Choosing operators to bound the splitting between two spin states: 4 electrons in 4 orbitals of dioxirane with its C–H4 and C–H5 bonds stretched to 2.15 Å

Dioxirane (CH₂O₂, SMILES C1OO1, with its heavy atoms numbered from the left), with its C–H4 and C–H5 bonds stretched from 1.09 to 2.15 Å. We keep 4 electrons in 4 atom-centred combinations of RHF/cc-pVDZ orbitals, and freeze the other 20. They are 1 = sp(C), 2 = p(C), 3 = s(H4), 4 = s(H5).

Let a_p and b_p remove an up and a down electron from orbital p, and E_pq = a_p†a_q + b_p†b_q. Then H = Σ h_pq E_pq + ½ Σ (pq|rs) (E_pq E_rs − δ_qr E_ps) is defined by these rounded integrals, with h_pq = h_qp and (pq|rs) = (qp|rs) = (rs|pq). Any others are set to zero. That can drop small repulsion integrals, apart from their mean field, which we add to h. With that and the rounding, this H is only a model of the active space. Energies are in millihartree.
h11 = −1796, h22 = −1418, h33 = −1176, h44 = −1176, h13 = −69, h14 = −69, h23 = 54, h24 = −54, h34 = −7
(11|11) = 671, (11|22) = 565, (11|33) = 268, (11|44) = 268, (22|22) = 599, (22|33) = 253, (22|44) = 253, (33|33) = 626, (33|44) = 147, (44|44) = 626
(12|12) = 97, (13|13) = 3, (14|14) = 3, (23|23) = 5, (24|24) = 5
(11|13) = −5, (11|14) = −5, (11|23) = 10, (11|24) = −10, (22|13) = −2, (22|14) = −2, (22|23) = 16, (22|24) = −16, (33|12) = −41, (33|13) = −9, (33|23) = −3, (33|24) = −3, (33|34) = 7, (44|12) = 41, (44|14) = −9, (44|23) = 3, (44|24) = 3, (44|34) = 7
(12|23) = 5, (12|24) = 5, (13|23) = −2, (14|24) = 2

Let E₁ be the lowest energy of this finite-basis H for 4 electrons with total spin 0 (sector 1), and E₂ that for 4 electrons with total spin 1 (sector 2), in the same orbitals. To bound E₂ − E₁ we need both energies from both sides. ⟨H⟩ is linear in the moments γ_pq = ⟨E_pq⟩ and Γ(pq|rs) = ⟨E_pq E_rs⟩ − δ_qr γ_ps, the spin-free one- and two-electron reduced density matrices (RDMs). As H is real, we can take the state to be real, with γ_pq = γ_qp and Γ(pq|rs) = Γ(rs|pq) = Γ(qp|sr). Minimizing ⟨H⟩ over all values of the moments that meet a chosen set of necessary conditions is a semidefinite program, and gives a lower bound (the variational 2-RDM method, or bootstrap).

Our operators are the excitations E_pq, the triplet excitations M_pq = √6 b_p†a_q, the singlet pairs S_pq = b_q a_p + b_p a_q, the triplet pairs T_pq = √6 a_q a_p, the hole pairs S† and T†, and c_p = √2 a_p and c†. The square roots only clear fractions. Averaging a state over all directions of its spin leaves γ and Γ unchanged, so we always do so, for trial states too. Then γ and Γ determine the averages of our operators' products. Normal ordering gives
⟨E_pq†E_rs⟩ = δ_pr γ_qs + Γ(qp|rs)
⟨S_pq†S_rs⟩ = Γ(pr|qs) + Γ(ps|qr)
For holes, add 2δ_pq w_rs + 2δ_rs w_pq − δ_ps w_rq − δ_rq w_ps to each Γ(pq|rs), where w = δ − γ.

The N-representability conditions that we impose are:
- Sum rules, two for the number of electrons and one for the total spin: in sector 1, Σ γ_pp = 4, Σ_r Γ(pq|rr) = 3γ_pq and Σ_r Γ(pr|rq) = 0, and in sector 2, Σ γ_pp = 4, Σ_r Γ(pq|rr) = 3γ_pq and Σ Γ(pq|qp) = −4.
- Box bounds: 0 ≤ γ_pp ≤ 2, 0 ≤ Γ(pp|qq) ≤ 4, and any other γ is within ±1 and Γ within ±2.
- ⟨A†A⟩ ≥ 0 for each single operator A above.
- The square O†O has ⟨O†O⟩ ≥ 0 for every real combination O of the operators in a chosen basis, so that their moment matrix ⟨A†B⟩ is positive semidefinite. It has a block for each type of operator, and the constant 1 counts as type E. Complete blocks give the P (S, T), Q (S†, T†) and G (E, M) conditions.

This H is small enough to diagonalize, so we do that first. To make a trial state for each sector, we take the main kets of its exact lowest state, and optimize and round their amplitudes. Each trial state, which we don't normalize, gives an upper bound. In its kets, pq creates the singlet pair a_p†b_q† + a_q†b_p†, pp creates a_p†b_p†, and a lone p creates a_p†.
ψ₁ = 50|11 34⟩ − 22|13 24⟩ + 17|11 23⟩ − 17|11 24⟩ − 14|13 44⟩ − 14|14 33⟩ − 11|12 34⟩ − 9|11 33⟩ − 9|11 44⟩ − 9|22 34⟩ − 7|11 22⟩ − 6|13 22⟩ − 6|14 22⟩ + 5|23 44⟩ − 5|24 33⟩ − 4|12 33⟩ + 4|12 44⟩ − 4|33 44⟩
Its energy is U₁ ≈ −4170.646, and its correlation energy, counted from the determinant of its most occupied natural orbitals, is 119. The orbitals hold 1.67, 0.38, 0.97 and 0.97 electrons, each rounded separately.

ψ₂ = 100|11 3 4⟩ − 21|11 2 3⟩ − 21|11 2 4⟩ − 18|33 1 4⟩ + 18|44 1 3⟩ − 15|22 3 4⟩ − 14|34 1 2⟩ − 4|33 1 2⟩ − 4|44 1 2⟩ + 3|22 1 3⟩ − 3|22 1 4⟩ − 3|33 2 4⟩ − 3|44 2 3⟩
Its energy is U₂ ≈ −4136.615, and its correlation energy, counted from the determinant of its most occupied natural orbitals, is 17.9. The orbitals hold 1.87, 0.15, 0.99 and 0.99 electrons. We also solve each sector with complete blocks beforehand, and use those bounds and the exact energies to decide when to stop.

Each sector's gap is its U minus its lower bound, a gain is a rise of that bound, and the window on E₂ − E₁ is the sum of the two gaps. We use one basis for both sectors. We start with these operators in the basis:
Complete blocks: S, T
The bounds are then −4504 and −4551.

At each step we look for single operators or groups of up to three that would rule out either sector's minimizer, and shortlist them by cheap estimates that use the trial states. We try each candidate by solving both sectors again, and keep the one that narrows the window most per operator. Those that we show or work through are picked afterwards: the winner, the best for each sector alone, and a sample that favours the better ones. We give each with the lowest eigenvalue that its block would have at each sector's minimizer. It can gain only where that is negative. Choices are made before rounding, and ties or very near ties are broken arbitrarily. Gains, losses and computed bounds follow from the rounded gaps, so a very small gain or loss shows as zero. Moments, matrix entries, weights and other diagnostics are each rounded from unrounded values, so they can disagree in the last digits, or show as zero when small. Numbers are computed in floating point unless they are called proved. Proved bounds are rounded outwards, and their differences come from the printed numbers. By the minimizer we mean the optimal moments, taken near their analytic centre if they aren't unique.

The dual solution is a certificate: it writes ⟨H⟩ as the bound plus nonnegative terms, such as weighted squares. A term's slack is its value in ψ, so the slacks add up to the gap and show where the bound, or ψ, falls short. In a tight certificate, an operator's square can therefore have a large weight only if the operator nearly annihilates ψ. A certificate's split into squares isn't unique, so squares that we quote in different places can come from different splits.

Step 1. The gaps are 333 and 414. We try 19 candidates, and show 5.
Sector 1. Terms with most slack, taking at most one from each block: the square of S11 + 0.46 S33 + 0.46 S44 + 0.45 S22 + … with weight 20 has 105; the square of T12 + 0.95 T23 + 0.95 T24 − 0.53 T13 + … with weight 22 has 39.
Sector 1. The off-diagonal moments that lower the minimizer's energy most, relative to ψ₁, are Γ(12|33) = 1.10 (0.05 in ψ₁; coefficient −82 in ⟨H⟩, counting every term with this moment), Γ(12|44) = −1.10 (−0.05 in ψ₁; coefficient 82 in ⟨H⟩) and γ13 = 0.55 (0.39 in ψ₁; coefficient −138 in ⟨H⟩).
The minimizer in sector 2 has Γ(13|41) = 1.52 (−0.04 in ψ₂; coefficient 0 in ⟨H⟩), γ33 = 1.00, γ34 = −0.04, γ44 = 1.00, Γ(13|31) = −0.51 and Γ(14|41) = −0.51. For O = E13 − E14,
⟨O†O⟩ = [γ33 + Γ(13|31)] + [γ44 + Γ(14|41)] − 2[γ34 + Γ(13|41)] = 0.49 + 0.49 − 2.96 = −1.98, against 0.06 in ψ₂.
add | eigenvalue in sector 1 | in sector 2 | gain in sector 1 | in sector 2
E12, E33, E44 | −1.1 | −1.2 | 171 | 180
E13, E14 | 0.092 | −1.0 | 0 | 40
M14, M34 | −1.0 | −0.72 | 23 | 7
S13†, S33† | −0.73 | −1.1 | 28 | 56
S14†, S24†, S44† | −1.5 | −1.7 | 128 | 128
We keep E12, E33 and E44. To see why E33 and E44 go together, note that E33|11 3 4⟩ = E44|11 3 4⟩. So this ket of ψ₂ is annihilated by E33 − E44. Its square averages to 0.14 in ψ₂, against 1.0 for E33 alone. The new certificate in sector 2 has E33 in the square of E12 − 0.8 E33 + 0.8 E44, with weight 73.

Step 2. The gaps are 161.7 and 233.5. We try 22 candidates, and show 9.
Sector 2. Off the diagonal, the energy is lowered most by γ13 = 0.65 (0.18 in ψ₂; coefficient −138 in ⟨H⟩), γ14 = 0.65 (0.18 in ψ₂; coefficient −138 in ⟨H⟩), Γ(12|12) = −0.45 (−0.25 in ψ₂; coefficient 97 in ⟨H⟩) and Γ(12|33) = 0.22 (0.01 in ψ₂; coefficient −82 in ⟨H⟩).
The minimizer in sector 2 has Γ(13|44) = 0.95 (0.18 in ψ₂; coefficient 0 in ⟨H⟩), γ33 = 1, γ44 = 1, Γ(13|31) = −0.58 and Γ(44|44) = 0.01. For O = E13 − 0.7 E44,
⟨O†O⟩ = [γ33 + Γ(13|31)] + 0.49[γ44 + Γ(44|44)] − 1.4Γ(13|44) = 0.42 + 0.49 − 1.33 = −0.42, against 0.33 in ψ₂.
add | eigenvalue 1 | eigenvalue 2 | gain 1 | gain 2
1 | −0.15 | −0.089 | 32.8 | 12.2
E11 | −0.46 | −0.28 | 29.1 | 11.3
E13 | −0.059 | −0.46 | 2.5 | 10.8
E13, E14, E23 | −0.48 | −1.5 | 22.4 | 62.4
E14 | −0.059 | −0.46 | 2.5 | 10.8
E14, E23, E24 | −0.63 | −1.0 | 47.1 | 60.5
E21 | −0.25 | −0.18 | 24.2 | 18.5
E23 | −0.17 | −0.28 | 12.3 | 17.2
E31 | −0.064 | −0.16 | 1.4 | 2.4
We keep the constant.

Step 3. The gaps are 128.9 and 221.3. We try 21 candidates, and show 8.
Sector 1. Slack in each block or other part of the certificate, leaving out any that rounds to zero: single operators 5, E 34, S 55, T 35.
Sector 1. Terms with most slack: the square of S11 + 0.97 S22 − 0.36 S13 − 0.36 S14 + … with weight 20 has 30; the square of E33 + E44 − 1.92 with weight 80 has 21.
Sector 2. Terms with most slack: the square of S11 − 0.67 S13 − 0.67 S14 + 0.45 S22 + … with weight 21 has 68; the square of T34 − 0.41 T12 + 0.33 T13 − 0.33 T14 + … with weight 28 has 60.
The minimizer in sector 1 has Γ(24|33) = 0.52 (0.38 in ψ₁; coefficient −6 in ⟨H⟩) and Γ(12|21) = −0.45 (−0.31 in ψ₁; coefficient 97 in ⟨H⟩). For A = E33, B = E12, C = E42 and D = 1,
⟨A†A⟩ = γ33 + Γ(33|33) = 0.986
⟨A†B⟩ = Γ(12|33) = 0.111, ⟨B†B⟩ = γ22 + Γ(12|21) = 0.204
⟨A†C⟩ = Γ(24|33) = 0.516, ⟨B†C⟩ = Γ(12|24) = −0.209, ⟨C†C⟩ = γ22 + Γ(24|42) = 0.72
⟨A†D⟩ = γ33 = 0.962, ⟨B†D⟩ = γ12 = 0, ⟨C†D⟩ = γ24 = 0.506, ⟨D†D⟩ = 1
So O = A − 0.9B − 0.5C − 0.7D has ⟨O†O⟩ = −0.075, against 0.16 in ψ₁.
add | eigenvalue 1 | eigenvalue 2 | gain 1 | gain 2
E11 | −0.027 | −0.017 | 4.2 | 1.7
E13 | −0.22 | −0.92 | 10.9 | 57.1
E13, E14 | −0.34 | −1.8 | 28.9 | 110.6
E22 | −0.0064 | −0.0041 | 4.2 | 1.7
E24 | −0.16 | −0.11 | 23.4 | 11.4
E31 | −0.16 | −0.30 | 5.0 | 15.3
E42 | −0.032 | −0.023 | 1.4 | 0.6
M13, M41 | −1.2 | −0.36 | 7.3 | 2.2
We keep E13 and E14.

Step 4. The gaps are 100.0 and 110.7. We try 19 candidates, and show 10.
Sector 1. Off the diagonal, the energy is lowered most by Γ(12|12) = −0.56 (−0.20 in ψ₁; coefficient 97 in ⟨H⟩), γ23 = −0.57 (−0.42 in ψ₁; coefficient 108 in ⟨H⟩), γ24 = 0.57 (0.42 in ψ₁; coefficient −108 in ⟨H⟩) and γ13 = 0.49 (0.39 in ψ₁; coefficient −138 in ⟨H⟩).
Sector 2. Slack by part: single operators 3, E 21, S 42, T 45.
Sector 2. Terms with most slack: the square of S22 + 0.71 S11 − 0.22 S34 − 0.18 S13 + … with weight 25 has 28; the square of T34 + 0.56 T23 + 0.56 T24 + 0.15 T13 + … with weight 24 has 27; the square of E33 + E44 + 0.27 E13 − 2.2 + … with weight 107 has 12.
Sector 2. Off the diagonal, the energy is lowered most by γ13 = 0.46 (0.18 in ψ₂; coefficient −138 in ⟨H⟩), γ14 = 0.46 (0.18 in ψ₂; coefficient −138 in ⟨H⟩) and γ23 = −0.51 (−0.20 in ψ₂; coefficient 108 in ⟨H⟩).
The minimizer in sector 1 has Γ(14|32) = −0.57 (−0.19 in ψ₁; coefficient 0 in ⟨H⟩) and Γ(14|33) = 0.63 (0.41 in ψ₁; coefficient 0 in ⟨H⟩). For A = E14, B = E33, C = E23 and D = E44,
⟨A†A⟩ = γ44 + Γ(14|41) = 0.73
⟨A†B⟩ = Γ(14|33) = 0.63, ⟨B†B⟩ = γ33 + Γ(33|33) = 1.04
⟨A†C⟩ = Γ(14|32) = −0.57, ⟨B†C⟩ = Γ(23|33) = −0.07, ⟨C†C⟩ = γ33 + Γ(23|32) = 0.97
⟨A†D⟩ = Γ(14|44) = 0.24, ⟨B†D⟩ = Γ(33|44) = 0.75, ⟨C†D⟩ = Γ(23|44) = −0.56, ⟨D†D⟩ = γ44 + Γ(44|44) = 1.04
So O = A − B + 0.8C + 0.8D has ⟨O†O⟩ = −0.54, against 0.42 in ψ₁.
add | eigenvalue 1 | eigenvalue 2 | gain 1 | gain 2
E21 | −0.37 | −0.16 | 31.6 | 10.8
E23 | −0.25 | −0.33 | 26.2 | 20.5
E23, E43 | −0.33 | −0.76 | 28.8 | 44.6
E24 | −0.25 | −0.33 | 26.2 | 20.5
E32 | −0.056 | −0.40 | 4.0 | 15.3
E41 | −0.15 | −0.017 | 15.5 | 4.5
E42 | −0.056 | −0.40 | 4.0 | 15.3
E43 | −0.082 | −0.18 | 5.6 | 3.4
M13, M14, M34 | −1.4 | −1.2 | 6.2 | 6.5
S11†, S34† | −0.81 | −0.16 | 19.3 | 1.1
We keep E23, which moves an electron from s(H4) to p(C). The new certificate in sector 1 has E23 in the square of E33 − 0.39 E12 − 0.33 E23 − 1.29 + …, with weight 145.

Step 5. The gaps are 73.8 and 90.2. We try 18 candidates, and show 7.
The minimizer in sector 2 has Γ(13|42) = 0.77 (0.03 in ψ₂; coefficient 0 in ⟨H⟩) and Γ(13|44) = 0.73 (0.18 in ψ₂; coefficient 0 in ⟨H⟩). For A = E24, B = E13, C = E44 and D = E33,
⟨A†A⟩ = γ44 + Γ(24|42) = 0.81
⟨A†B⟩ = Γ(13|42) = 0.77, ⟨B†B⟩ = γ33 + Γ(13|31) = 0.84
⟨A†C⟩ = Γ(24|44) = 0.00, ⟨B†C⟩ = Γ(13|44) = 0.73, ⟨C†C⟩ = γ44 + Γ(44|44) = 1.14
⟨A†D⟩ = Γ(24|33) = 0.76, ⟨B†D⟩ = Γ(13|33) = 0.25, ⟨C†D⟩ = Γ(33|44) = 0.91, ⟨D†D⟩ = γ33 + Γ(33|33) = 1.08
So O = A − 0.9B + 0.9C − 0.8D has ⟨O†O⟩ = −1.6, against 0.67 in ψ₂.
add | eigenvalue 1 | eigenvalue 2 | gain 1 | gain 2
E22 | −0.10 | −0.28 | 7.3 | 8.2
E24 | −0.35 | −0.56 | 21.9 | 27.2
E31 | −0.21 | −0.049 | 13.5 | 6.0
E34 | −0.080 | −0.58 | 2.0 | 6.5
E41 | −0.053 | −0.26 | 11.6 | 14.3
S11†, S23†, S34† | −1.0 | −0.31 | 17.0 | 4.6
S22†, S24†, S44† | −0.47 | −1.1 | 8.5 | 20.9
We keep E24, which moves an electron from s(H5) to p(C).

Step 6. The gaps are 51.9 and 63.0. We try 17 candidates, and show 8.
Sector 2. Slack by part: single operators 3, E 16, S 30, T 14.
Sector 2. Terms with most slack: the square of S22 + 0.57 S11 − 0.37 S34 − 0.29 S13 + … with weight 28 has 20; the square of T34 + 0.62 T23 + 0.62 T24 − 0.22 T12 + … with weight 10 has 11; the square of E33 + E44 + 0.26 E13 − 2.21 + … with weight 106 has 9.
The minimizer in sector 2 has Γ(14|42) = 0.48 (0.13 in ψ₂; coefficient 4 in ⟨H⟩) and Γ(13|24) = 0.55 (0.03 in ψ₂; coefficient 0 in ⟨H⟩). For A = E14, B = E24, C = E31 and D = E33,
⟨A†A⟩ = γ44 + Γ(14|41) = 0.33
⟨A†B⟩ = Γ(14|42) = 0.48, ⟨B†B⟩ = γ44 + Γ(24|42) = 0.84
⟨A†C⟩ = Γ(13|14) = 0.05, ⟨B†C⟩ = Γ(13|24) = 0.55, ⟨C†C⟩ = γ11 + Γ(13|31) = 0.90
⟨A†D⟩ = Γ(14|33) = 0.47, ⟨B†D⟩ = Γ(24|33) = 0.50, ⟨C†D⟩ = γ13 + Γ(13|33) = 0.62, ⟨D†D⟩ = γ33 + Γ(33|33) = 1.11
So O = A − 0.6B + 0.5C − 0.4D has ⟨O†O⟩ = −0.21, against 0.43 in ψ₂.
add | eigenvalue 1 | eigenvalue 2 | gain 1 | gain 2
E31 | −0.10 | −0.16 | 10.7 | 9.3
E34 | −0.029 | −0.79 | 0.6 | 14.5
E41 | −0.10 | −0.16 | 10.7 | 9.3
E42 | −0.10 | −0.43 | 6.9 | 12.7
E43 | −0.029 | −0.79 | 0.6 | 14.5
M13, M41 | −1.1 | 0.42 | 8.1 | 0.0
S11†, S13† | −0.10 | −0.34 | 2.2 | 6.4
S13†, S33†, S34† | 0.039 | −0.75 | 0.0 | 7.8
We keep E31, which moves an electron from sp(C) to s(H4). The new certificate in sector 1 has E31 in the square of E44 + 0.75 E33 − 0.17 E31 − 2.01 + …, with weight 153.

Step 7. The gaps are 41.2 and 53.7. We try 15 candidates, and show 10.
Sector 2. Off the diagonal, the energy is lowered most by γ14 = 0.41 (0.18 in ψ₂; coefficient −138 in ⟨H⟩), Γ(12|12) = −0.47 (−0.25 in ψ₂; coefficient 97 in ⟨H⟩) and Γ(12|21) = −0.33 (−0.11 in ψ₂; coefficient 97 in ⟨H⟩).
The minimizer in sector 1 has Γ(12|21) = −0.47 (−0.31 in ψ₁; coefficient 97 in ⟨H⟩), Γ(12|12) = −0.42 (−0.20 in ψ₁; coefficient 97 in ⟨H⟩), Γ(12|14) = −0.18 (−0.01 in ψ₁; coefficient 0 in ⟨H⟩), γ11 = 1.53, γ22 = 0.51, Γ(12|41) = −0.38 and Γ(14|41) = −0.34. For O = E12 + 0.4 E21 + 0.2 E41,
⟨O†O⟩ = [γ22 + Γ(12|21)] + 0.16[γ11 + Γ(12|21)] + 0.04[γ11 + Γ(14|41)] + 0.8Γ(12|12) + 0.4Γ(12|14) + 0.16Γ(12|41) = 0.04 + 0.17 + 0.05 − 0.34 − 0.07 − 0.06 = −0.21, against 0.12 in ψ₁.
add | eigenvalue 1 | eigenvalue 2 | gain 1 | gain 2
E21 | −0.28 | −0.17 | 12.6 | 10.8
E21, E41 | −0.48 | −0.17 | 24.5 | 23.0
E34 | −0.22 | −0.72 | 4.4 | 10.6
E41 | −0.16 | −0.10 | 8.0 | 7.5
E43 | −0.17 | −0.80 | 3.8 | 13.7
M13, M14, M41 | −1.3 | −0.33 | 5.2 | 1.0
S11†, S22† | −0.25 | −0.28 | 8.8 | 9.2
S11†, S34† | −0.72 | −0.026 | 7.8 | 0.1
S12†, S24† | −0.16 | −0.17 | 3.8 | 4.5
S34†, S44† | 0.28 | −0.61 | 0.0 | 3.7
We keep E21 and E41. Note that E12|22 34⟩ = E21|11 34⟩. These kets have amplitudes −9 and 50 in ψ₁, so they cancel in E12 + 0.18 E21. Its square averages to 0.049 in ψ₁, against 0.077 for E12 alone. The new certificate in sector 1 has E21 in the square of E12 + 0.29 E21 − 0.13 E31 + 0.13 E41 + …, with weight 113, and its cross terms with E21 supply 66 of the coefficient 97 of Γ(12|12) in ⟨H⟩.

Step 8. The gaps are 16.72 and 30.7. We try 13 candidates, and show 6.
The minimizer in sector 2 has Γ(14|43) = −0.40 (0.01 in ψ₂; coefficient 0 in ⟨H⟩) and γ13 = 0.33 (0.18 in ψ₂; coefficient −138 in ⟨H⟩). For A = S34† and B = S14†,
⟨A†A⟩ = 2 − γ33 − γ44 + Γ(33|44) + Γ(34|43) = 0.02
⟨A†B⟩ = −γ13 + Γ(13|44) + Γ(14|43) = −0.44, ⟨B†B⟩ = 2 − γ11 − γ44 + Γ(11|44) + Γ(14|41) = 0.29
So O = A + 0.7B has ⟨O†O⟩ = −0.45, against 0.17 in ψ₂.
add | eigenvalue 1 | eigenvalue 2 | gain 1 | gain 2
E34 | −0.047 | −0.67 | 2.83 | 10.7
E42 | −0.031 | −0.32 | 3.04 | 5.0
E43 | −0.047 | −0.67 | 2.83 | 10.7
S11†, S22†, S34† | −0.20 | −0.12 | 4.45 | 2.3
S14†, S34† | 0.30 | −0.30 | 0.00 | 3.9
S14†, S34†, S44† | −0.038 | −0.63 | 0.23 | 5.4
We keep E34, which moves an electron from s(H5) to s(H4). Note that E34|11 2 4⟩ = −E24|11 3 4⟩. These kets have amplitudes −21 and 100 in ψ₂, so they cancel in E34 − 0.21 E24. Its square averages to 0.081 in ψ₂, against 0.13 for E34 alone. The new certificate in sector 2 has E34 in the square of E33 + 0.88 E34 − 0.42 E24 − 1.03 + …, with weight 31.

Step 9. The gaps are 13.89 and 20.03. We try 12 candidates, and show 6.
The minimizer in sector 2 has Γ(13|34) = −0.25 (0.01 in ψ₂; coefficient 0 in ⟨H⟩), Γ(23|34) = −0.37 (−0.22 in ψ₂; coefficient 0 in ⟨H⟩), γ33 = 0.99, Γ(13|31) = −0.90, Γ(13|32) = −0.23, Γ(23|32) = −0.11 and Γ(34|43) = −0.90. For O = E43 + 0.9 E13 + 0.5 E23,
⟨O†O⟩ = [γ33 + Γ(34|43)] + 0.81[γ33 + Γ(13|31)] + 0.25[γ33 + Γ(23|32)] + 1.8Γ(13|34) + Γ(23|34) + 0.9Γ(13|32) = 0.09 + 0.07 + 0.22 − 0.45 − 0.37 − 0.21 = −0.65, against 0.10 in ψ₂.
add | eigenvalue 1 | eigenvalue 2 | gain 1 | gain 2
E11 | −0.033 | −0.016 | 2.31 | 1.18
E32 | −0.053 | −0.10 | 1.59 | 1.67
E42 | −0.058 | −0.12 | 3.16 | 3.03
E43 | −0.051 | −0.42 | 1.98 | 6.16
S11†, S22† | −0.094 | −0.15 | 2.17 | 3.76
S13†, S34† | 0.33 | −0.19 | 0.00 | 1.20
We keep E43, which moves an electron from s(H4) to s(H5). Note that E43|11 2 3⟩ = E23|11 3 4⟩. These kets have amplitudes −21 and 100 in ψ₂, so they cancel in E43 + 0.21 E23. Its square averages to 0.081 in ψ₂, against 0.13 for E43 alone. The new certificate in sector 2 has E43 in the square of E43 + 0.79 E13 + 0.69 E44 + 0.46 E23 − 0.99 + …, with weight 13, and its cross terms with E43 supply −7.5 of the coefficient −14 of γ34 in ⟨H⟩.

Step 10. The gaps are 11.91 and 13.87. We try 11 candidates, and show 8.
The minimizer in sector 2 has Γ(14|23) = −0.16 (−0.03 in ψ₂; coefficient 0 in ⟨H⟩). For A = E32, B = E14 and C = E31,
⟨A†A⟩ = γ22 + Γ(23|32) = 0.10
⟨A†B⟩ = Γ(14|23) = −0.16, ⟨B†B⟩ = γ44 + Γ(14|41) = 0.10
⟨A†C⟩ = γ12 + Γ(13|32) = −0.19, ⟨B†C⟩ = Γ(13|14) = −0.05, ⟨C†C⟩ = γ11 + Γ(13|31) = 0.92
So O = A + 0.9B + 0.2C has ⟨O†O⟩ = −0.16, against 0.051 in ψ₂.
add | eigenvalue 1 | eigenvalue 2 | gain 1 | gain 2
E11 | −0.025 | −0.026 | 2.11 | 1.19
E22 | −0.0032 | −0.016 | 2.11 | 1.19
E32 | −0.028 | −0.15 | 1.35 | 1.46
E42 | −0.028 | −0.15 | 1.35 | 1.46
S11†, S13†, S22† | −0.13 | −0.15 | 2.55 | 3.79
S11†, S22† | −0.091 | −0.15 | 2.14 | 3.63
S11†, S22†, S24† | −0.12 | −0.16 | 2.66 | 3.92
S11†, S22†, S44† | −0.092 | −0.20 | 2.15 | 4.38
We keep E11, which counts the electrons in sp(C). The new certificate in sector 1 has E11 in the square of E33 + E44 − 0.26 E11 − 1.71 + …, with weight 150.

Step 11. The gaps are 9.80 and 12.68. We try 9 candidates, and show 6.
Sector 2. Slack by part: single operators 0.8, E 7.9, S 3.3, T 0.7.
The minimizer in sector 2 has Γ(14|23) = −0.15 (−0.03 in ψ₂; coefficient 0 in ⟨H⟩). For A = E32, B = E14 and C = E31,
⟨A†A⟩ = γ22 + Γ(23|32) = 0.10
⟨A†B⟩ = Γ(14|23) = −0.15, ⟨B†B⟩ = γ44 + Γ(14|41) = 0.11
⟨A†C⟩ = γ12 + Γ(13|32) = −0.18, ⟨B†C⟩ = Γ(13|14) = −0.07, ⟨C†C⟩ = γ11 + Γ(13|31) = 0.92
So O = A + 0.9B + 0.2C has ⟨O†O⟩ = −0.14, against 0.051 in ψ₂.
add | eigenvalue 1 | eigenvalue 2 | gain 1 | gain 2
E32 | −0.040 | −0.14 | 1.44 | 1.94
E42 | −0.040 | −0.14 | 1.44 | 1.94
S11†, S13†, S22† | −0.10 | −0.12 | 1.01 | 2.96
S11†, S22† | −0.070 | −0.12 | 0.59 | 2.87
S11†, S22†, S44† | −0.092 | −0.21 | 0.68 | 3.55
S11†, S33† | −0.037 | −0.13 | 0.08 | 0.83
We keep E32, which moves an electron from p(C) to s(H4). The new certificate in sector 2 has E32 in the square of E33 + 0.23 E13 + 0.19 E32 + 0.1 E12 − 0.95 + …, with weight 231, and its cross terms with E32 supply 9.1 of the coefficient 10 of Γ(12|23) in ⟨H⟩.

Step 12. The gaps are 8.36 and 10.74. We try 7 candidates.
The minimizer in sector 1 has Γ(14|14) = −0.06 (0.05 in ψ₁; coefficient 3 in ⟨H⟩) and Γ(11|11) = 1.27 (1.40 in ψ₁). For A = S11†, B = S44† and C = S14†,
⟨A†A⟩ = 4 − 4γ11 + 2Γ(11|11) = 0
⟨A†B⟩ = 2Γ(14|14) = −0.12, ⟨B†B⟩ = 4 − 4γ44 + 2Γ(44|44) = 0.33
⟨A†C⟩ = −2γ14 + 2Γ(11|14) = −0.11, ⟨B†C⟩ = −2γ14 + 2Γ(14|44) = −0.40, ⟨C†C⟩ = 2 − γ11 − γ44 + Γ(11|44) + Γ(14|41) = 0.45
So O = A + 0.8B + 0.7C has ⟨O†O⟩ = −0.36, against 0.10 in ψ₁.
add | eigenvalue 1 | eigenvalue 2 | gain 1 | gain 2
E42 | −0.044 | −0.010 | 1.37 | 0.81
S11†, S13† | −0.026 | −0.00022 | 0.10 | 0.00
S11†, S14†, S44† | −0.17 | −0.13 | 0.94 | 0.83
S11†, S22† | −0.074 | −0.12 | 0.78 | 2.95
S11†, S22†, S44† | −0.10 | −0.20 | 0.85 | 3.38
S11†, S24†, S44† | −0.12 | −0.20 | 0.40 | 1.26
S11†, S44† | −0.038 | −0.12 | 0.09 | 0.70
We keep E42, which moves an electron from p(C) to s(H5).

Step 13. The gaps are 6.99 and 9.93. We try 15 candidates, and show 8.
The minimizer in sector 2 has Γ(11|11) = 1.675 (1.78 in ψ₂), Γ(12|12) = −0.33 (−0.25 in ψ₂; coefficient 97 in ⟨H⟩), γ11 = 1.837, γ22 = 0.17 and Γ(22|22) = 0.07. For O = S11† + 0.2 S22†,
⟨O†O⟩ = [4 − 4γ11 + 2Γ(11|11)] + 0.04[4 − 4γ22 + 2Γ(22|22)] + 0.8Γ(12|12) = 0.002 + 0.138 − 0.264 = −0.124, against 0.023 in ψ₂.
add | eigenvalue 1 | eigenvalue 2 | gain 1 | gain 2
M12, M21, M33 | 0.10 | −0.013 | 0.00 | 0.03
M13, M23, M33 | −0.018 | 0.18 | 0.12 | 0.00
S11†, S13† | −0.019 | −0.0011 | 0.05 | 0.00
S11†, S13†, S22† | −0.087 | −0.12 | 1.56 | 3.08
S11†, S14† | −0.019 | −0.0011 | 0.05 | 0.00
S11†, S22† | −0.066 | −0.12 | 0.80 | 3.03
S11†, S34† | −0.0046 | −0.052 | 0.00 | 0.24
S24†, S44† | 0.056 | −0.012 | 0.00 | 0.16
We keep S11† and S22†. Note that S11†|22 3 4⟩ = S22†|11 3 4⟩. These kets have amplitudes −15 and 100 in ψ₂, so they cancel in S11† + 0.15 S22†. Its square averages to 0.011 in ψ₂, against 0.080 for S11† alone. The new certificate in sector 2 has S22† in the square of S11† + 0.18 S22†, with weight 41, and its cross terms with S22† supply 30 of the coefficient 97 of Γ(12|12) in ⟨H⟩.

Step 14. The gaps are 6.19 and 6.90. We try 15 candidates, and show 9.
Sector 1. Slack by part: E 2.7, S 1.4, S† 1.4, T 0.7.
Sector 1. Terms with most slack: the square of S11† + 0.17 S22† with weight 23 has 1.5; the square of E33 − E44 − 0.81 E12 + 0.24 E32 + … with weight 89 has 1.3; the square of S33 + S44 + 0.88 S22 − 0.85 S13 + … with weight 11 has 0.7.
Sector 1. Off the diagonal, the energy is lowered most by Γ(12|21) = −0.35 (−0.31 in ψ₁; coefficient 97 in ⟨H⟩), γ13 = 0.421 (0.394 in ψ₁; coefficient −138 in ⟨H⟩) and γ14 = 0.421 (0.394 in ψ₁; coefficient −138 in ⟨H⟩).
The minimizer in sector 1 has Γ(11|11) = 1.29 (1.40 in ψ₁). For A = S11†, B = S22† and C = S44†,
⟨A†A⟩ = 4 − 4γ11 + 2Γ(11|11) = 0.073
⟨A†B⟩ = 2Γ(12|12) = −0.420, ⟨B†B⟩ = 4 − 4γ22 + 2Γ(22|22) = 2.43
⟨A†C⟩ = 2Γ(14|14) = 0.052, ⟨B†C⟩ = 2Γ(24|24) = 0.10, ⟨C†C⟩ = 4 − 4γ44 + 2Γ(44|44) = 0.38
So O = A + 0.2B − 0.2C has ⟨O†O⟩ = −0.011, against 0.039 in ψ₁.
add | eigenvalue 1 | eigenvalue 2 | gain 1 | gain 2
S13† | −0.034 | −0.0030 | 0.76 | 0.05
S14† | −0.034 | −0.0030 | 0.76 | 0.05
S23†, S24† | −0.062 | −0.030 | 1.51 | 0.78
S14†, S23† | −0.061 | −0.024 | 1.76 | 0.53
S14†, S23†, S24† | −0.068 | −0.030 | 1.84 | 0.80
S23† | −0.023 | −0.016 | 0.44 | 0.38
S23†, S24†, S33† | −0.067 | −0.057 | 1.55 | 0.81
S23†, S33† | −0.026 | −0.047 | 0.45 | 0.44
S44† | −0.012 | −0.00028 | 0.17 | 0.00
We keep S23† and S24†.

Step 15. The gaps are 4.68 and 6.12. We try 8 candidates, and show 5.
The minimizer in sector 2 has γ22 = 0.165 (0.148 in ψ₂). For A = S12†, B = S23† and C = S24†,
⟨A†A⟩ = 2 − γ11 − γ22 + Γ(11|22) + Γ(12|21) = 0.0489
⟨A†B⟩ = −γ13 + Γ(12|23) + Γ(13|22) = −0.1427, ⟨B†B⟩ = 2 − γ22 − γ33 + Γ(22|33) + Γ(23|32) = 0.889
⟨A†C⟩ = −γ14 + Γ(12|24) + Γ(14|22) = −0.1427, ⟨B†C⟩ = −γ34 + Γ(22|34) + Γ(23|42) = −0.072, ⟨C†C⟩ = 2 − γ22 − γ44 + Γ(22|44) + Γ(24|42) = 0.889
So O = A + 0.17B + 0.17C has ⟨O†O⟩ = −0.00091, against 0.00044 in ψ₂.
add | eigenvalue 1 | eigenvalue 2 | gain 1 | gain 2
S12† | 0 | −0.00092 | 0.00 | 0.03
S13† | −0.013 | −0.0020 | 0.33 | 0.02
S14† | −0.013 | −0.0020 | 0.33 | 0.02
S33† | −0.010 | −0.0074 | 0.04 | 0.03
S34† | −0.0067 | −0.013 | 0.23 | 0.01
We keep S13†, which puts a singlet pair into sp(C) and s(H4). The new certificate in sector 1 has S13† in the square of S11† + 0.23 S22† + 0.19 S13† + 0.15 S24† + …, with weight 39, and its cross terms with S13† supply −29 of the coefficient −138 of γ13 in ⟨H⟩.

Step 16. The gaps are 4.35 and 6.10. We try 8 candidates, and show 7.
Sector 2. Slack by part: E 4.7, S 0.7, S† 0.6, T 0.1.
Sector 2. Terms with most slack: the square of E33 + 0.7 E32 − 0.62 E43 − 0.76 + … with weight 39 has 1.5; the square of S11† + 0.2 S22† − 0.1 S13† − 0.09 S23† + … with weight 51 has 0.6.
The minimizer in sector 1 has Γ(11|11) = 1.33 (1.40 in ψ₁). For A = S11†, B = S14†, C = S22† and D = S23†,
⟨A†A⟩ = 4 − 4γ11 + 2Γ(11|11) = 0.1110
⟨A†B⟩ = −2γ14 + 2Γ(11|14) = −0.122, ⟨B†B⟩ = 2 − γ11 − γ44 + Γ(11|44) + Γ(14|41) = 0.431
⟨A†C⟩ = 2Γ(12|12) = −0.419, ⟨B†C⟩ = 2Γ(12|42) = 0.013, ⟨C†C⟩ = 4 − 4γ22 + 2Γ(22|22) = 2.49
⟨A†D⟩ = 2Γ(12|13) = −0.019, ⟨B†D⟩ = Γ(12|43) + Γ(13|42) = 0.07, ⟨C†D⟩ = −2γ23 + 2Γ(22|23) = 0.71, ⟨D†D⟩ = 2 − γ22 − γ33 + Γ(22|33) + Γ(23|32) = 1.07
So O = A + 0.3B + 0.2C − 0.1D has ⟨O†O⟩ = −0.0080, against 0.0070 in ψ₁.
add | eigenvalue 1 | eigenvalue 2 | gain 1 | gain 2
M11, M31, M41 | 0.14 | −0.011 | 0.00 | 0.03
S12† | −0.0031 | −0.00082 | 0.06 | 0.01
S14† | −0.010 | −0.0014 | 0.08 | 0.00
S14†, S44† | −0.024 | −0.010 | 0.09 | 0.06
S33† | −0.0069 | −0.0088 | 0.01 | 0.03
S34† | −0.00045 | −0.00069 | 0.00 | 0.00
S44† | −0.013 | −0.010 | 0.01 | 0.05
We keep S14†, which puts a singlet pair into sp(C) and s(H5).

Step 17. The gaps are 4.27 and 6.10. We try 6 candidates.
The minimizer in sector 1 has γ22 = 0.42 (0.38 in ψ₁) and Γ(12|21) = −0.34 (−0.31 in ψ₁; coefficient 97 in ⟨H⟩). For A = S12†, B = S24† and C = S23†,
⟨A†A⟩ = 2 − γ11 − γ22 + Γ(11|22) + Γ(12|21) = 0.1106
⟨A†B⟩ = −γ14 + Γ(12|24) + Γ(14|22) = −0.259, ⟨B†B⟩ = 2 − γ22 − γ44 + Γ(22|44) + Γ(24|42) = 1.07
⟨A†C⟩ = −γ13 + Γ(12|23) + Γ(13|22) = −0.259, ⟨B†C⟩ = −γ34 + Γ(22|34) + Γ(23|42) = 0.096, ⟨C†C⟩ = 2 − γ22 − γ33 + Γ(22|33) + Γ(23|32) = 1.07
So O = A + 0.22B + 0.2C has ⟨O†O⟩ = −0.0039, against 0.0028 in ψ₁.
add | eigenvalue 1 | eigenvalue 2 | gain 1 | gain 2
M11, M31, M41 | 0.14 | −0.010 | 0.00 | 0.04
S12† | −0.0043 | −0.00063 | 0.20 | 0.02
S12†, S33†, S44† | −0.010 | −0.014 | 0.24 | 0.10
S33† | −0.0069 | −0.010 | 0.01 | 0.06
S34† | −0.0064 | −0.0029 | 0.03 | 0.01
S44† | −0.0069 | −0.010 | 0.01 | 0.06
We keep S12†, which puts a singlet pair into sp(C) and p(C). The new certificate in sector 1 has S12† in the square of S12† + 0.26 S23† + 0.26 S24† + 0.09 S13† + …, with weight 75, and its cross terms with S12† supply −39 of the coefficient −138 of γ13 in ⟨H⟩.

Step 18. The gaps are 4.07 and 6.08. We try 4 candidates.
add | eigenvalue 1 | eigenvalue 2 | gain 1 | gain 2
M11, M31, M41 | 0.15 | −0.0087 | 0.00 | 0.03
S33† | −0.0049 | −0.012 | 0.02 | 0.06
S34† | −0.0087 | −0.0041 | 0.05 | 0.00
S44† | −0.0049 | −0.012 | 0.02 | 0.06
We keep S33†, which puts a singlet pair into s(H4).

Step 19. The gaps are 4.05 and 6.02. We try 3 candidates.
add | eigenvalue 1 | eigenvalue 2 | gain 1 | gain 2
M11, M31, M41 | 0.15 | −0.0066 | 0.00 | 0.02
S34† | −0.011 | −0.0043 | 0.08 | 0.03
S44† | −0.0054 | −0.0070 | 0.02 | 0.02
We keep S34†, which puts a singlet pair into s(H4) and s(H5). The new certificate in sector 1 has S34† in the square of S11† + 0.3 S14† − 0.24 S12† + 0.05 S34† + …, with weight 56.

Step 20. The gaps are 3.97 and 5.99. We try 2 candidates.
Sector 1. Slack by part: E 1.60, S 0.79, S† 0.49, T 1.09.
Sector 1. Terms with most slack: the square of E44 − 0.62 E33 + 0.51 E12 − 0.37 + … with weight 142 has 1.1; the square of T24 − 0.69 T23 + 0.3 T14 − 0.14 T12 + … with weight 12 has 0.7.
add | eigenvalue 1 | eigenvalue 2 | gain 1 | gain 2
M11, M31, M41 | 0.14 | −0.0071 | 0.00 | 0.02
S44† | −0.020 | −0.0072 | 0.07 | 0.07
We keep S44†, which puts a singlet pair into s(H5).

With 26 operators added, the gaps are 3.90 and 5.92. We stop here to keep the program small. Complete blocks would leave 2.969 and 2.476. This is what each of the earlier choices is now worth:
operators | loss in sector 1 if removed | in sector 2
E12, E33, E44 | 89.7 | 116.4
1 | 5.70 | 3.03
E13, E14 | 2.08 | 0.09
E23 | 0.35 | 0.02
E24 | 0.35 | 0.02
E31 | 0.35 | 0.09
E21, E41 | 0.51 | 0.13
E34 | 0.17 | 0.08
E43 | 0.17 | 0.08
E11 | 0.10 | 0.05
E32 | 0.33 | 0.06
E42 | 0.33 | 0.06
S11†, S22† | 2.73 | 2.11
S23†, S24† | 0.57 | 0.31
S13† | 0.29 | 0.04
S14† | 0.29 | 0.04
S12† | 0.27 | 0.05
S33† | 0.07 | 0.07
S34† | 0.13 | 0.08

The sum-of-squares certificate for the conditions that we chose, rounded to rational numbers and verified in exact arithmetic, proves E₁ ≥ −4174.55. These are some of its main squares:
weight | operator | slack
275 | E44 + 0.27 E14 + 0.24 E33 − 1.25 + … | 0.57
259 | E33 + 0.25 E13 − 0.23 E12 − 1 + … | 0.71
44 | S12 + 0.44 S13 − 0.44 S14 + 0.24 S23 + … | 0.37
35 | E12 + 0.33 E21 − 0.27 E32 − 0.27 E42 + … | 0.21

The sum-of-squares certificate for the conditions that we chose, rounded to rational numbers and verified in exact arithmetic, proves E₂ ≥ −4142.55. These are some of its main squares:
weight | operator | slack
83 | E33 + 0.75 E44 + 0.49 E14 − 1.76 + … | 0.6
82 | S44 − 0.44 S12 − 0.31 S33 − 0.21 S14 + … | 0.03
55 | S12† − 0.51 S33† + 0.51 S44† − 0.46 S13† + … | 0.3
30 | S33† + S44† − 0.56 S23† + 0.56 S24† + … | 0.8

With the trial states, we have proved −4174.55 ≤ E₁ ≤ −4170.64 and −4142.55 ≤ E₂ ≤ −4136.61, and so 28.09 ≤ E₂ − E₁ ≤ 37.94. In particular, sector 1 is the lower. This holds for this rounded H, and is not a bound for the real molecule. Our earlier diagonalization gave E₂ − E₁ ≈ 34.58.